The best shape of cluster for the spinless t–V model on a two-dimensional net with hexagons and four sites per cell at n = 3/8

Spinless fermions move on an infinite two-dimensional lattice with sites A, B, C and D in each cell. Each cell's bonds, with the far end's cell offset in brackets, are of two types:
  α: A–D, C–D, B–A(1,0), B–C(1,1)
  β: B–D, D–B(0,1)
Coordination numbers are 2 for A and C, and 4 for B and D.

  H = Σ_bonds [−t T_ij + V n_i n_j],

with T_ij = c†_i c_j + h.c. and n_i = c†_i c_i. Here t = 1 and V = 3. There are n = 3/8 fermions per site, or 3/2 per cell, and e is the ground-state energy per site.

Which of these clusters of five sites gives the highest lower bound on e? Sites are named by position, so B10 is site B of cell (1,0).
  (a) A00 D00 B01 D01 B02
  (b) B00 A10 B10 D10 B11
  (c) B00 D00 B11 C11 D11
  (d) A00 C00 D00 B01 D01
  (e) A00 B00 D00 B01 A11
  (f) B00 D00 A10 C11 D11
  (g) A00 B00 C00 D00 B01
  (h) B00 D00 A11 C11 D11
  (i) A00 D00 B01 C01 D01

Bounds are rounded outwards (lower ones down, upper ones up). Gaps come from the printed numbers.

Averaging a ground state over the lattice's symmetries keeps its energy and gives equivalent terms equal means. The equivalent sites are A ~ C and B ~ D. So if a cluster operator h has the same total coefficient, for each type of term, as one cell of H − μ Σ n_i, then 4e − 1.5μ = ⟨h⟩, which is at least the lowest level λ of h over all sectors of particle number. Each bound has its own best μ, and a cluster's means refer to a mixture of the lowest states of h with the right density. A cell has four α bonds and two β bonds, so with the sites numbered as listed, equal weights are:
cluster | bonds | shape | weight of a bond (α, β) | of a site (A, B)
(a) | α 12, β 23 34 45 | path | 4, 2/3 | 2, 1/2
(b) | α 12 24, β 34 45 | tree | 2, 1 | 2, 1/2
(c) | α 14 45, β 12 35 | path | 2, 1 | 2, 1/2
(d) | α 13 23, β 34 45 | tree | 2, 1 | 1, 2/3
(e) | α 13 45, β 23 34 | tree | 2, 1 | 1, 2/3
(f) | α 13 14 45, β 12 | tree | 4/3, 2 | 1, 2/3
(g) | α 14 34, β 24 45 | star | 2, 1 | 1, 2/3
(h) | α 14 35 45, β 12 | path | 4/3, 2 | 1, 2/3
(i) | α 12 45, β 23 35 | path | 2, 1 | 1, 2/3

Upper bounds come from trial states. Uncorrelated sites, filled at random, have energy 81/128. A Hartree–Fock state in a doubled cell (densities that differ by up to 0.45 on equivalent sites) gives e ≤ −0.3817. Separate strips holding 11/12 of the bonds, in matrix-product states of bond dimension 120, give e ≤ −0.4028. A gap is the distance from a lower bound to −0.4028, relative to the energy 81/128 + 0.4028 ≈ 1.0356 gained over the uncorrelated sites.

Each bound is at its best μ. N lists the particle numbers in one optimal mixture, with uncertified probabilities.
cluster | equal weights | optimized weights | gap | N | seconds
(a) | −1.1586 | −0.9406 | 52% | 1 (0.23), 2 (0.75), 3 (0.02) | <0.1
(b) | −0.7728 | −0.7328 | 32% | 1 (0.51), 2 (0.42), 3 (0.07) | <0.1
(c) | −0.8255 | −0.8253 | 41% | 2 | <0.1
(d) | −0.8652 | −0.6805 | 27% | 1 (0.34), 2 (0.45), 3 (0.21) | <0.1
(e) | −0.8923 | −0.7999 | 38% | 1 (0.23), 2 (0.72), 3 (0.05) | <0.1
(f) | −0.8304 | −0.6682 | 26% | 1 (0.33), 2 (0.45), 3 (0.22) | <0.1
(g) | −0.6242 | −0.6186 | 21% | 1 (0.73), 4 (0.27) | <0.1
(h) | −0.9652 | −0.8287 | 41% | 1 (0.11), 2 (0.89) | <0.1
(i) | −1.0131 | −0.9202 | 50% | 1 (0.14), 2 (0.86) | <0.1

Cluster (g) is best either way. Reweighting helps (a) most, by 0.2180.

The weights of (a), at μ = −1.03, round to
  h = −4 T_12 − 1.08 T_23 − 0.92 T_34 + 12 n_1 n_2 + 5.25 n_2 n_3 + 0.75 n_3 n_4 + 2.06 n_1 + 2.65 n_2 − 0.84 n_3 + 0.25 n_4.
With 0, 1, 2, … fermions the lowest levels are about 0.00, −2.218, −2.218, −2.217, 0.13, 22.12. The proved minimum gives e ≥ [−2.2177 − 1.03 × 1.5]/4 ≥ −0.9407. A separate certificate, not shown, has less rounded coefficients, and its own minimum over all particle numbers gives −0.9406.

The weights of (f), at μ = 1.1, round to
  h = −1.47 T_13 − 2.24 T_14 − 0.29 T_45 − 2 T_12 + 4.66 n_1 n_3 + 4.04 n_1 n_4 + 3.3 n_4 n_5 + 6 n_1 n_2 − 1.22 n_3 − 0.98 n_4 − 0.92 n_1 − 0.98 n_2 − 0.3 n_5.
The levels are about 0.00, −4.323, −4.323, −4.323, −1.35, 13.60. The proved minimum gives e ≥ [−4.3232 + 1.1 × 1.5]/4 = −0.6683. A separate certificate with less rounded coefficients gives −0.6682.

For (g), at μ = 0.545, h is the sum over rows of the coefficient times the average of the operators.
operators | equal share | mean at equal shares (uncertified) | optimized coefficient, rounded
n_i on B and D, total −1.09:
  n_2, n_5 | 2/3 | 0.31 | −1.497
  n_4 | 1/3 | 0.36 | 0.407
The terms that leave no choice add −4(T_14 + T_34)/2 − 2(T_24 + T_45)/2 + 12(n_1 n_4 + n_3 n_4)/2 + 6(n_2 n_4 + n_4 n_5)/2 − 1.09(n_1 + n_3)/2.
The levels are about 0.00, −3.292, −3.08, −3.20, −3.291, 15.82. The proved minimum gives e ≥ [−3.2919 + 0.545 × 1.5]/4 = −0.6186. Equal weights let ⟨n_4⟩ exceed ⟨n_2⟩ by 0.05, and the optimum brings both to about 0.32.

The gap 0.2158 of (g) splits among the terms of H by the difference of their uncertified means:
term | coefficient per site | mean in the bound | in the best trial state | part of the gap
T_ij on α bonds | −1 | 0.523 | 0.446 | 0.077
T_ij on β bonds | −0.5 | 0.272 | 0.121 | 0.076
n_i n_j on α bonds | 3 | 0.007 | 0.021 | 0.042
n_i n_j on β bonds | 1.5 | 0.012 | 0.026 | 0.021

Two shapes can share H, each adding its own λ. Pairing (g) with (f) gives −0.6154, and pairing it with (a), (b), (c), (d), (e), (h) or (i) gains nothing at this precision.

Result: −0.6154 ≤ e ≤ −0.4028, a gap of 21%. The lower bound comes from pairing (g) with (f), by a separate certificate that is not shown. The best mean-field energy found, −0.3817, is too high by 0.0211 to 0.2337.

With V set to zero, the optimized bounds become (a) −1.0265, (b) −0.8677, (c) −0.9589, (d) −0.8661, (e) −0.9452, (f) −0.8582, (g) −0.7906, (h) −0.9643 and (i) −1.0200, so the lead is unchanged.